Temple's bound with a proved gap for a 12-site piece of the triangular lattice in the Hubbard model

The sites, with one orbital each, lie on a triangular grid:

   1   2   3
 4   5   6   7   8   9
          10  11  12

The 21 nearest-neighbour bonds are 1–2–3, 4–5–6–7–8–9, 10–11–12, 1–4, 1–5, 2–5, 2–6, 3–6, 3–7, 6–10, 7–10, 7–11, 8–11, 8–12 and 9–12. The Hamiltonian is H = −t Σ hᵢⱼ + Σ εᵢnᵢ + U Σ nᵢ↑nᵢ↓, where hᵢⱼ = Σσ (c†ᵢσ cⱼσ + h.c.) hops along a bond. Here t = 1 and U = 3, so energies are in units of t. The site energy εᵢ is 2 on sites 3 and 10, and 0 elsewhere.

With six electrons and total spin 0, this finite lattice model has 15,730 multiplets, with energies E₀ ≤ E₁ ≤ …. We bound E₀ from both sides, using only products of the Hamiltonian with vectors.

Bounds are rounded outwards: lower ones (including Temple's ρ) down, and upper ones (the mean energies) up. Differences and percentages come from the printed numbers.

Temple's inequality says that a state with mean energy m and variance σ² gives E₀ ≥ m − σ²/(ρ − m), provided that m < ρ ≤ E₁. It follows from ⟨(H − E₀)(H − ρ)⟩ ≥ 0. A Ritz value for E₁ is an upper bound, so it can't serve as ρ. But the repulsion is positive, so no level Eⱼ falls as U grows, and at U = 0 all are known. The one-electron levels are −3.5508, −2.8878, −1.5813, −0.4775, 0.2962, 0.5718, 1.1031, 1.2847, 1.5334, 1.8729, 2.6359 and 3.1993. Listing their occupations from the lowest up, the free singlets begin:

level | occupations | energy
E₀ | 222 | −16.0398
E₁ | 2211 | −14.9360
E₂ | 22101 | −14.1623
E₃ | 221001 | −13.8867
E₄ | 2202 | −13.8322
E₅ | 2121 | −13.6295

The free E₁ gives ρ = −14.936, but at U = 3 the best trial state has m = −14.138829, which is above it. So start from E₅ ≥ −13.630 and raise U in steps, with the start and the steps planned from the numerical low spectrum up to the final U. Eⱼ ≥ x means that at most j levels lie below x, so finding i of them in a window under x leaves at most j − i below the window, there and at all larger U. Residuals verify each value to 10⁻⁴ (0.5 s in all, without the planning).

U | known | eigenvalues found below that | conclusion
0.2 | E₅ ≥ −13.630 | −13.6643, −13.7014 | E₃ ≥ −13.702
0.55 | E₃ ≥ −13.702 | −13.7086 | E₂ ≥ −13.709
1.6 | E₂ ≥ −13.709 | −13.7380 | E₁ ≥ −13.739

So ρ = −13.739 is valid at U = 3, whereas such a chain from E₃ or E₄ is estimated to end near −13.93 or −13.90. The trial states are Lanczos vectors grown from the free ground singlet, which has Σ⟨nᵢ↑nᵢ↓⟩ = 2×0.0903 + 2×0.0520 + 2×0.0089 + 2×0.0494 + 2×0.0909 + 2×0.1248 = 0.8326, and so m ≈ −16.0398 + 3×0.8326. The tridiagonal matrix begins with −13.54, −4.84, 0.15, 0.09, 3.81 on its diagonal and 2.22, 3.31, 6.02, 7.17 beside it. Lehmann's bound is Temple's for the vector of the same Krylov space that makes it highest. Widths are shares of the 0.598 that m gains in all.

Lanczos steps | m ≥ E₀ | σ² | ρ − m | Temple | width | Lehmann | width
0 | −13.541 | 4.93 | −0.198 | no bound | – | no bound | –
1 | −14.075 | 0.599 | 0.336 | −15.86 | 298% | −15.70 | 272%
2 | −14.121 | 0.124 | 0.382 | −14.45 | 55% | −14.39 | 45%
3 | −14.131 | 0.0480 | 0.392 | −14.26 | 22% | −14.214 | 14%
4 | −14.135 | 0.0203 | 0.396 | −14.187 | 8.7% | −14.167 | 5.4%
6 | −14.1381 | 0.00485 | 0.3991 | −14.151 | 2.2% | −14.1445 | 1.1%
8 | −14.13873 | 0.000837 | 0.39973 | −14.1409 | 0.36% | −14.1400 | 0.21%
10 | −14.1388174 | 0.000121 | 0.3998174 | −14.13913 | 0.052% | −14.13900 | 0.031%
12 | −14.138829 | 0.0000177 | 0.399829 | −14.138874 | 0.0075% | −14.138856 | 0.0045%

Taking E₀ ≈ −14.138829, after two steps the upper bound is off by 0.018 and Temple's by 0.31. The inequality allows the admixed states to sit at ρ, 0.400 above E₀, while their typical excitation energy σ²/(m − E₀) is 0.124/0.018 ≈ 6.9. The numerical E₁ ≈ −12.979 in place of ρ would narrow Temple's last bracket by a factor of 2.90. Temple's last bound is −14.138874, and Lehmann's best gives −14.138856 ≤ E₀ ≤ −14.138829. This singlet is nondegenerate, with the next at least 0.399829 higher.